The order of levels in a linear-plus-quadratic potential in three dimensions

(a) A particle in three dimensions has H = −∇² + V with V = 9r² + 2r (ħ²/2m = 1). Let E(n, ℓ) be the level with n radial nodes and angular momentum ℓ ≥ 0. Place E(1, 0) among the nodeless levels E(0, ℓ).
(b) Place E(1, 2) among the nodeless levels E(0, ℓ). The rest is as in (a).

Bounds are rounded outwards (lower ones down, upper ones up). Percentages come from the rounded numbers as printed.

(a) Sector ℓ = 0. Here ∇²ψ = ψ″ + 2ψ′/r, with weight r². The isotonic potential V₀ = 9r² − 9/(100r²) has levels eₙ = 3(4n + 14/5). Since
  r²(V − V₀ − 4/3) = 2r³ − 4r²/3 + 9/100 = (r − 9/20)²(2r + 53/120) + (1/40)(r − 3/20)² ≥ 0
min–max gives E(1, 0) ≥ 102/5 + 4/3 = 326/15.

Take φ = r² e^(−5r) and the orthogonal χ = (r − 7/10)φ. Matrix elements are taken as (g, Hh) = ∫(g′h′ + Vgh). Averaging over the normalized φ², ⟨rⁿ⁺¹⟩/⟨rⁿ⟩ = (n + 7)/10, so ⟨1/r²⟩ = 10/3, ⟨1/r⟩ = 5/3, ⟨r⟩ = 7/10, ⟨r²⟩ = 14/25, ⟨r³⟩ = 63/125 and ⟨r⁴⟩ = 63/125. Then
  (φ, Hφ) = ⟨9r² + 2r + 25 − 20/r + 4/r²⟩ = 126/25 + 7/5 + 25 − 100/3 + 40/3 = 286/25
  (φ, Hχ) = ⟨9r³ − 43r²/10 + 118r/5 − 85/2 + 20/r − 14/(5r²)⟩ = 567/125 − 301/125 + 413/25 − 85/2 + 100/3 − 28/3 = 37/250
  (χ, Hχ) = ⟨9r⁴ − 53r³/5 + 2661r²/100 − 3201r/50 + 225/4 − 91/(5r) + 49/(25r²)⟩ = 567/125 − 3339/625 + 18627/1250 − 22407/500 + 225/4 − 91/3 + 98/15 = 1082/625
  ‖χ‖² = ⟨r² − 7r/5 + 49/100⟩ = 14/25 − 49/50 + 49/100 = 7/100
The Ritz values solve (E − 286/25)(E − 4328/175) = 1369/4375, so E(0, 0) ≤ 633/35 − √((1163/175)² + 1369/4375) < 11.42 and E(1, 0) ≤ 633/35 + √((1163/175)² + 1369/4375) < 24.76.

Sector ℓ = 1, where ψ = rf(r) times a harmonic and the weight is r⁴. The state f = e^(−a²r²/2) has ⟨rⁿ⁺²⟩/⟨rⁿ⟩ = (n + 5)/(2a²) and ⟨r⟩ = 8/(3√π·a), and kinetic energy 5a²/2. So ⟨H⟩ = 5a²/2 + 45/(2a²) + 16/(3√π·a), which has a minimum near a = 1.78, and a = 5/3 gives E(0, 1) ≤ 125/18 + 81/10 + 16/(5√π) < 16.85.

Sector ℓ = 3, where ψ = r³f(r) times a harmonic and the weight is r⁸. Here H ≥ inf U with U = V + div W − W² and div W = W′ + 8W/r. For W = 3r,
  div W = 27 and W² = 9r²
  U = 2r + 27
  U − 27 = 2r ≥ 0
so E(0, 3) ≥ 27.

So E(0, 1) < E(1, 0) < E(0, 3), with 21.73 ≤ E(1, 0) ≤ 24.76, a width of 24% of its numerical height above E(0, 0). These bounds don't place E(0, 2). Numerically (uncertified), E(1, 0) ≈ 22.933, E(0, 0) ≈ 10.280, E(0, 1) ≈ 16.712, E(0, 2) ≈ 23.059 and E(0, 3) ≈ 29.357.

(b) Sector ℓ = 2. Writing ψ = r²Yf(r), with Y a spherical harmonic, makes f a radial function in 7 dimensions, with ∇²f = f″ + 6f′/r and weight r⁶. The isotonic potential V₀ = 9r² − 24/(25r²) has levels eₙ = 3(4n + 33/5). Since
  r²(V − V₀ − 59/20) = 2r³ − 59r²/20 + 24/25 = (r − 1)²(2r + 4/5) + (1/4)(r − 4/5)² ≥ 0
min–max gives E(1, 2) ≥ 159/5 + 59/20 = 139/4.

Take φ = r⁴ e^(−7r) and the orthogonal χ = (r − 15/14)φ. Averaging over the normalized φ², ⟨rⁿ⁺¹⟩/⟨rⁿ⟩ = (n + 15)/14, so ⟨1/r²⟩ = 14/13, ⟨1/r⟩ = 1, ⟨r⟩ = 15/14, ⟨r²⟩ = 60/49, ⟨r³⟩ = 510/343 and ⟨r⁴⟩ = 4590/2401. Then
  (φ, Hφ) = ⟨9r² + 2r + 49 − 56/r + 16/r²⟩ = 540/49 + 15/7 + 49 − 56 + 224/13 = 14902/637
  (φ, Hχ) = ⟨9r³ − 107r²/14 + 328r/7 − 231/2 + 80/r − 120/(7r²)⟩ = 4590/343 − 3210/343 + 2460/49 − 231/2 + 80 − 240/13 = 2371/8918
  (χ, Hχ) = ⟨9r⁴ − 121r³/7 + 10789r²/196 − 16925r/98 + 865/4 − 750/(7r) + 900/(49r²)⟩ = 41310/2401 − 61710/2401 + 161835/2401 − 253875/1372 + 865/4 − 750/7 + 1800/91 = 12280/4459
  ‖χ‖² = ⟨r² − 15r/7 + 225/196⟩ = 60/49 − 225/98 + 225/196 = 15/196
The Ritz values solve (E − 14902/637)(E − 9824/273) = 5621641/6086535, so E(0, 2) ≤ 56737/1911 − √((12031/1911)² + 5621641/6086535) < 23.33 and E(1, 2) ≤ 56737/1911 + √((12031/1911)² + 5621641/6086535) < 36.06.

Sector ℓ = 3, where ψ = r³f(r) times a harmonic and the weight is r⁸. The state f = e^(−a²r²/2) has ⟨rⁿ⁺²⟩/⟨rⁿ⟩ = (n + 9)/(2a²) and ⟨r⟩ = 128/(35√π·a), and kinetic energy 9a²/2. So ⟨H⟩ = 9a²/2 + 81/(2a²) + 256/(35√π·a), which has a minimum near a = 1.77, and a = 5/3 gives E(0, 3) ≤ 25/2 + 729/50 + 768/(175√π) < 29.56.

Sector ℓ = 5, where ψ = r⁵f(r) times a harmonic and the weight is r¹². Here H ≥ inf U with U = V + div W − W² and div W = W′ + 12W/r. For W = 3r,
  div W = 39 and W² = 9r²
  U = 2r + 39
  U − 39 = 2r ≥ 0
so E(0, 5) ≥ 39.

So E(0, 3) < E(1, 2) < E(0, 5), with 34.75 ≤ E(1, 2) ≤ 36.06, a width of 11% of its numerical height above E(0, 2). These bounds don't place E(0, 4). Numerically (uncertified), E(1, 2) ≈ 35.508, E(0, 2) ≈ 23.059, E(0, 3) ≈ 29.357, E(0, 4) ≈ 35.621 and E(0, 5) ≈ 41.861.